A donor with three different masses

The masses along x, y and z are 1, 5/3 and 2.5. In effective atomic units H = ½p_x² + 0.3p_y² + 0.2p_z² − 1/r. Enclose E, the lowest level with odd parity under x → −x, odd parity under y → −y and even parity under z → −z, in the 3D continuum.

Bounds are rounded outwards (lower ones down, upper ones up). Gaps and percentages come from the printed numbers.

Lowering every inverse mass to 0.4 leaves a Coulomb level with n = 3, so E ≥ −1/(2·0.4·3²) ≥ −0.13889. The kinetic energy contains 0.2(p_x² + p_y² + p_z²), 0.1(p_x² + p_y²) and 0.2p_x². Each can take part of the charge, as a Coulomb problem in 3, 2 and 1 dimensions with n ≥ 3, 5/2 and 1. Shares in the ratio 3.6 : 1.25 : 0.4 give E ≥ −1/10.5 ≥ −0.09524. From above, the trial function r² e^(−λr) with nℓ, abs(m) = 3d, 2 has ⟨H⟩ = (13/35)λ² − (1/3)λ, and λ = 0.45 gives E ≤ −0.07478.

To prove E ≥ ε, show that H − ε has no negative eigenvalue. For a share t of the kinetic energy, write H − ε = [t(p² + λ²)/2 − 1/r] + W. The bracket is diagonal in the Sturmians, which are Coulomb functions with the common exponent λ and ⟨1/r⟩ = 1. Its entries are tλn − 1, with n = radial nodes + ℓ + 1, so only the first few are negative. W is a sum of squares ‖Xψ‖². Projecting each Xψ on a few Sturmians can only lower it, and leaves a finite matrix (Bazley–Fox).

Take t = 0.4, λ = 0.63 and ε = −0.07939, so that W = 0.3p_x² + 0.1p_y² + 0.00001. Drop the last term, which is positive. Let c₁ to c₅ be ψ's coefficients on (nℓ, abs(m)) = (3d, 2), (4d, 2), (5d, 2), (5g, 4), (5g, 2). The bracket is nonnegative on all others, and on these it gives
  −0.244c₁² + 0.008c₂² + 0.26c₃² + 0.26c₄² + 0.26c₅².
Projected on n ≤ 4, the term in p_x² adds
  0.2268(c₁ + (√6/12)c₂ − (√21/42)c₃ − (5/8)c₄ + (5√7/56)c₅)²
  + 0.1418(c₂ + (√14/7)c₃ + (√6/12)c₄ − (√42/84)c₅)²
  + 0.09450(c₃)²
  + 0.09450(c₄)²
  + 0.09450(c₅)².
The term in p_y² adds
  0.07560(c₁ + (√6/12)c₂ − (√21/42)c₃ + (5/8)c₄ + (5√7/56)c₅)²
  + 0.04725(c₂ + (√14/7)c₃ − (√6/12)c₄ − (√42/84)c₅)²
  + 0.03150(c₃)²
  + 0.03150(c₄)²
  + 0.03150(c₅)².
The sum has the diagonal 0.0584, 0.210, 0.444, 0.512, 0.404. Eliminating c₅ down to c₁ gives the pivots 0.404, 0.511, 0.442, 0.190, 0.0042. With no negative pivots, E ≥ −0.07939.

Now every square is projected on n ≤ N + 1 and ℓ ≤ max ℓ + 1. The upper bound is Rayleigh–Ritz's on n ≤ N, with its own λ, and both are checked in interval arithmetic.
N | max ℓ | functions | λ | t | lower | upper | gap/binding | seconds, given λ
3 | 2 | 1 | 0.6 | 0.4 | −0.0793 | −0.0747 | 0.060 | 0.08
4 | 3 | 2 | 0.6 | 0.39 | −0.0786 | −0.0747 | 0.051 | 0.07
5 | 4 | 5 | 0.65 | 0.36 | −0.077247 | −0.07703 | 0.0028 | 0.08
7 | 6 | 14 | 0.65 | 0.36 | −0.077171 | −0.0771516 | 2.5e-4 | 0.08
9 | 8 | 30 | 0.8 | 0.24 | −0.07716127 | −0.07715974 | 2.0e-5 | 0.09
12 | 11 | 70 | 0.8 | 0.24 | −0.07716048 | −0.077160276 | 2.6e-6 | 0.1
16 | 12 | 154 | 1 | 0.15 | −0.0771603473 | −0.0771603376 | 1.3e-7 | 0.2
The binding energy obeys 0.0771603376 ≤ −E ≤ 0.0771603473, and relative gaps use its lower end. The earlier lower bounds fall short of the best upper one by 80% (heaviest mass), 23% (split charge) and 2.9% (the worked projection).

At N = 9 and ε = −0.07716127, W = 0.38p_x² + 0.18p_y² + 0.08p_z² + 0.00036127. Without the term in p_x², the bound is −0.141; without p_y², the bound is −0.108; without p_z², the bound is −0.0814.

Keeping only the lowest angular momenta, at N = 9 and the same λ, with t searched afresh:
max ℓ | its weight in ψ at N = 16 (uncertified) | lower | upper
2 | 0.9674 | −0.0796 | −0.0747
4 | 0.0317 | −0.077225 | −0.077061
6 | 8.2e-4 | −0.0771630 | −0.0771566

The best Ritz function's moments (uncertified), with the first trial's in brackets, are ⟨1/r⟩ ≈ 0.154 (0.150), ⟨x²⟩ ≈ 34.5 (29.6), ⟨y²⟩ ≈ 24.9 (29.6), ⟨z²⟩ ≈ 6.42 (9.88), ⟨p_x²⟩ ≈ 0.0753 (0.0868), ⟨p_y²⟩ ≈ 0.103 (0.0868) and ⟨p_z²⟩ ≈ 0.0436 (0.0289).

Other levels, bounded the same way:
sector | level | lower | upper | level − E ≥ | ≤
even in x, even in y, even in z | 1 | −0.788937 | −0.788837 | −0.711777 | −0.711676
even in x, even in y, odd in z | 1 | −0.234201 | −0.234199 | −0.157041 | −0.157038
even in x, odd in y, even in z | 1 | −0.200920 | −0.200899 | −0.123760 | −0.123738

Varying the mass along z:
mass along z | binding at least | at most
0.75 | 0.065174 | 0.065178
1.75 | 0.073914 | 0.073916
2.5 | 0.077160 | 0.077161
3.5 | 0.079969 | 0.079974